Replacing the long-range repulsion in a 10-dot piece of the triangular lattice by a short-range lower bound

The dots, with one orbital each, lie on a triangular grid:

   1
 2   3
   4   5   6   7
     8   9  10

The 17 nearest-neighbour bonds are 1–2–…–7, 8–9–10, 1–3, 2–4, 3–5, 4–8, 5–8, 5–9, 6–9, 6–10 and 7–10. The Hamiltonian is H = −t Σ hᵢⱼ + U Σ nᵢ↑nᵢ↓ + Σ Vᵢⱼnᵢnⱼ, where hᵢⱼ = Σσ (c†ᵢσ cⱼσ + h.c.) hops along a bond. Here t = 1 and U = 12, so energies are in units of t. The last sum has each pair of dots once. At r spacings apart, Vᵢⱼ is 6/r rounded to 0.01.

E₀ is the lowest energy of this finite extended Hubbard model with four electrons. How much of the repulsion can a short-range model keep, while staying below it as an operator?

Bounds are rounded outwards (lower ones down, upper ones up), and the uniform repulsion W is rounded down. Errors come from the printed numbers.

Up to one-body terms the repulsion is ½Σᵢⱼ Vᵢⱼnᵢnⱼ, with Vᵢᵢ = U. Its rows for inequivalent dots are:
dot 1: 12.00, 6.00, 6.00, 3.46, 3.00, 2.27, 1.73, 2.27, 2.00, 1.66
dot 2: 6.00, 12.00, 6.00, 6.00, 3.46, 2.27, 1.66, 3.00, 2.27, 1.73
dot 3: 6.00, 6.00, 12.00, 6.00, 6.00, 3.46, 2.27, 3.46, 3.00, 2.27
dot 4: 3.46, 6.00, 6.00, 12.00, 6.00, 3.00, 2.00, 6.00, 3.46, 2.27
dot 5: 3.00, 3.46, 6.00, 6.00, 12.00, 6.00, 3.00, 6.00, 6.00, 3.46
dot 8: 2.27, 3.00, 3.46, 6.00, 6.00, 3.46, 2.27, 12.00, 6.00, 3.00

Put xᵢ = nᵢ − ρᵢ, with ρ = (0.68, 0.41, 0.27, 0.4, 0.19, 0.27, 0.68, 0.29, 0.4, 0.41) rounded from the symmetry-averaged density of H's numerical ground state, so that Σxᵢ = 0; all eigenvalues below are on such neutral vectors. If V − W is positive semidefinite on them, dropping ½x·(V − W)x can only lower the energy. This is Onsager's argument, and it leaves the repulsion W and a one-body potential. The simpler model's ground state, tried in the full H, also gives an upper bound. A uniform on-site W can be as large as V's least eigenvalue, 3.838, whose charge pattern is (0.10, −0.32, 0.10, 0.48, −0.45, 0.10, 0.10, −0.28, 0.48, −0.32). With W = 3.83, the dropped term's mean in H's numerical ground state is spread over V's eigenvectors as follows.

eigenvalue v | ⟨x²⟩ along it | ½(v − 3.83)⟨x²⟩
3.838 | 0.3604 | 0.001
3.909 | 0.2817 | 0.011
4.497 | 0.4055 | 0.135
5.582 | 0.2749 | 0.241
6.292 | 0.3429 | 0.422
7.872 | 0.2549 | 0.515
7.927 | 0.2160 | 0.442
13.089 | 0.1412 | 0.654
19.669 | 0.0603 | 0.478

A small semidefinite program then chooses, for each of two ranges, a W that is positive semidefinite on neutral vectors and makes that mean nearly least, and V − W ⪰ 0 is checked exactly after rounding. The table has one entry of each symmetry class where some W isn't 0.

dot or pair | V | W on-site | W up to one bond
1 | 12.00 | 4.59 | 9.14
2 | 12.00 | 5.21 | 8.09
3 | 12.00 | 4.42 | 7.20
4 | 12.00 | 2.79 | 6.63
5 | 12.00 | 3.07 | 7.52
8 | 12.00 | 3.67 | 7.84
1–2 | 6.00 | 0 | 2.78
1–3 | 6.00 | 0 | 2.51
2–3 | 6.00 | 0 | 2.03
2–4 | 6.00 | 0 | 1.70
3–4 | 6.00 | 0 | 1.41
3–5 | 6.00 | 0 | 1.92
4–5 | 6.00 | 0 | 1.61
4–8 | 6.00 | 0 | 1.81
5–8 | 6.00 | 0 | 1.86

Each interacting model's energy is certified by Cholesky factorization in every spin sector, in about 0.4 s. The best determinant found, which breaks spin symmetry with |n↑ − n↓| up to 0.74, gives 10.649, which is 0.804 above the last row's upper bound. Errors are measured from that bound, as shares of this correlation energy.

W | largest eigenvalue of V − W | dropped term's mean in H's state | Σ⟨nᵢ↑nᵢ↓⟩ in the simpler model | E₀ ≥ | E₀ ≤ | lower bound's error
none (Hartree) | 19.67 | 7.376 | 0.42 | 0.382 | 13.438 | 1177%
uniform on-site | 15.84 | 2.899 | 0.17 | 6.406 | 10.641 | 428%
on-site | 15.23 | 2.554 | 0.16 | 6.770 | 10.713 | 382%
up to one bond | 6.53 | 0.517 | 0.10 | 9.295 | 9.882 | 68%
all of V | 0.00 | 0.000 | 0.09 | 9.844 | 9.845 | –

Cutting V off in the fluctuations x, while keeping the one-body potential, isn't safe. Taking U alone or U and the bonds' Vᵢⱼ as W leaves least eigenvalues of −8.16 and −8.37 in V − W, and gives energies of about 15.586 and 9.664, the first of which is above E₀.